The curvature of the energy in N for hard-core bosons on a graph of five sites and five bonds

The bonds ⟨ij⟩ are 1–2, 2–3, 2–4, 3–4, 4–5. N bosons, at most one to a site, have H = Σ [V nᵢnⱼ − t(bᵢ†bⱼ + bⱼ†bᵢ)]. With E(N) the lowest eigenvalue, is G = E(N + 1) + E(N − 1) − 2E(N) positive?
  (a) N = 3; t = 3; V = 2 on 2–4 and 4 elsewhere
  (b) N = 3; t = 2 on 2–3, 3–4 and 1 elsewhere; V = −2 on 2–4 and 2 elsewhere

Bounds are rounded outwards (lower ones down, upper ones up). Percentages come from the rounded numbers as printed.

(a) Take N = 2. No off-diagonal element is positive, so by Perron–Frobenius some ground state is nonnegative and has every symmetry. Up to the site permutation (1 5)(2 4), the amplitudes (with their weights) are ψ₁ on 11000 (2), ψ₂ on 10100 (2), ψ₃ on 10010 (2), ψ₄ on 10001 (1), ψ₅ on 01100 (2), ψ₆ on 01010 (1). The weight w counts the configurations that share an amplitude. H is symmetric for the squared norm Σ wψ², and ⟨H⟩ = Σ wψ(Hψ)/Σ wψ². On the amplitudes, H acts as
  (Hψ)₁ = 4ψ₁ − 3ψ₂ − 3ψ₃
  (Hψ)₂ = −3ψ₁ − 3ψ₃ − 3ψ₅
  (Hψ)₃ = −3ψ₁ − 3ψ₂ − 3ψ₄ − 3ψ₆
  (Hψ)₄ = −6ψ₃
  (Hψ)₅ = −3ψ₂ + ψ₅ − 3ψ₆
  (Hψ)₆ = −6ψ₃ − 6ψ₅ + 2ψ₆
For any positive ψ, the lowest level is a weighted average of the entry-by-entry ratios Hψ/ψ, as the overlap of ψ with that nonnegative ground state shows. So the least ratio is a lower bound (Barta), while ⟨H⟩ is an upper bound. ψ = (16, 27, 38, 28, 20, 34) gives Hψ = (−131, −222, −315, −228, −163, −280), with ratios of about −8.19, −8.22, −8.29, −8.14, −8.15, −8.24. The least gives E(2) ≥ −315/38 ≥ −8.2895, and ⟨H⟩ = (−4192 − 11988 − 23940 − 6384 − 6520 − 9520)/(512 + 1458 + 2888 + 784 + 800 + 1156) ≤ −8.2316.

Take N = 3. The amplitudes (with their weights) are ψ₁ on 11100 (2), ψ₂ on 11010 (2), ψ₃ on 11001 (2), ψ₄ on 10110 (2), ψ₅ on 10101 (1), ψ₆ on 01110 (1). Now
  (Hψ)₁ = 8ψ₁ − 3ψ₂ − 3ψ₄
  (Hψ)₂ = −3ψ₁ + 6ψ₂ − 3ψ₃ − 3ψ₄
  (Hψ)₃ = −3ψ₂ + ψ₃ − 3ψ₅
  (Hψ)₄ = −3ψ₁ − 3ψ₂ + 4ψ₄ − 3ψ₅ − 3ψ₆
  (Hψ)₅ = −6ψ₃ − 6ψ₄
  (Hψ)₆ = −6ψ₄ + 10ψ₆
ψ = (5, 8, 14, 13, 26, 5) gives Hψ = (−23, −48, −88, −80, −162, −28), with ratios of about −4.6, −6, −6.29, −6.15, −6.23, −5.6. The least gives E(3) ≥ −44/7 ≥ −6.2858, and ⟨H⟩ = (−230 − 768 − 2464 − 2080 − 4212 − 140)/(50 + 128 + 392 + 338 + 676 + 25) = −9894/1609 ≤ −6.1491.

Take N = 4. The amplitudes (with their weights) are ψ₁ on 11110 (2), ψ₂ on 11101 (2), ψ₃ on 11011 (1). Now
  (Hψ)₁ = 14ψ₁ − 3ψ₂
  (Hψ)₂ = −3ψ₁ + 5ψ₂ − 3ψ₃
  (Hψ)₃ = −6ψ₂ + 10ψ₃
ψ = (1, 4, 3) gives Hψ = (2, 8, 6), and the ratios are all equal, so E(4) = 2.

Hence G ≥ 2 − 8.2895 − 2·(−6.1491) = 6.0087 and G ≤ 2 − 8.2316 − 2·(−6.2858) = 6.34, a range of 5.4% of the uncertified numerical value 6.083. So G > 0, and at any chemical potential μ strictly between 2.1404 and 8.1491, E − μN is lower at N = 3 than at 2 or 4.

(b) Take N = 2. Up to the site permutation (1 5)(2 4), the amplitudes (with their weights) are ψ₁ on 11000 (2), ψ₂ on 10100 (2), ψ₃ on 10010 (2), ψ₄ on 10001 (1), ψ₅ on 01100 (2), ψ₆ on 01010 (1). Now
  (Hψ)₁ = 2ψ₁ − 2ψ₂ − ψ₃
  (Hψ)₂ = −2ψ₁ − 2ψ₃ − ψ₅
  (Hψ)₃ = −ψ₁ − 2ψ₂ − ψ₄ − ψ₆
  (Hψ)₄ = −2ψ₃
  (Hψ)₅ = −ψ₂ + ψ₅ − 2ψ₆
  (Hψ)₆ = −2ψ₃ − 4ψ₅ − 2ψ₆
ψ = (4, 8, 10, 5, 9, 21) gives Hψ = (−18, −37, −46, −20, −41, −98), with ratios of about −4.5, −4.625, −4.6, −4, −4.56, −4.67. The least gives E(2) ≥ −14/3 ≥ −4.6667, and ⟨H⟩ = (−144 − 592 − 920 − 100 − 738 − 2058)/(32 + 128 + 200 + 25 + 162 + 441) = −1138/247 ≤ −4.6072.

Take N = 3. The amplitudes (with their weights) are ψ₁ on 11100 (2), ψ₂ on 11010 (2), ψ₃ on 11001 (2), ψ₄ on 10110 (2), ψ₅ on 10101 (1), ψ₆ on 01110 (1). Now
  (Hψ)₁ = 4ψ₁ − 2ψ₂ − ψ₄
  (Hψ)₂ = −2ψ₁ − ψ₃ − 2ψ₄
  (Hψ)₃ = −ψ₂ + ψ₃ − 2ψ₅
  (Hψ)₄ = −ψ₁ − 2ψ₂ + 2ψ₄ − ψ₅ − ψ₆
  (Hψ)₅ = −4ψ₃ − 2ψ₄
  (Hψ)₆ = −2ψ₄ + 2ψ₆
ψ = (10, 25, 24, 20, 40, 8) gives Hψ = (−30, −84, −81, −68, −136, −24), with ratios −3, −3.36, −3.375, −3.4, −3.4, −3. The least gives E(3) ≥ −17/5 = −3.4, and ⟨H⟩ = (−600 − 4200 − 3888 − 2720 − 5440 − 192)/(200 + 1250 + 1152 + 800 + 1600 + 64) = −8520/2533 ≤ −3.3636.

Take N = 4. The amplitudes (with their weights) are ψ₁ on 11110 (2), ψ₂ on 11101 (2), ψ₃ on 11011 (1). Now
  (Hψ)₁ = 4ψ₁ − ψ₂
  (Hψ)₂ = −ψ₁ + 3ψ₂ − 2ψ₃
  (Hψ)₃ = −4ψ₂ + 2ψ₃
ψ = (3, 13, 21) gives Hψ = (−1, −6, −10), with ratios of about −0.33, −0.46, −0.48. The least gives E(4) ≥ −10/21 ≥ −0.4762, and ⟨H⟩ = (−6 − 156 − 210)/(18 + 338 + 441) = −372/797 ≤ −0.4667.

Hence G ≥ −0.4762 − 4.6667 − 2·(−3.3636) = 1.5843 and G ≤ −0.4667 − 4.6072 − 2·(−3.4) = 1.7261, a range of 8.6% of the numerical value 1.653. So G > 0, and at any chemical potential μ strictly between 1.3031 and 2.8874, E − μN is lower at N = 3 than at 2 or 4.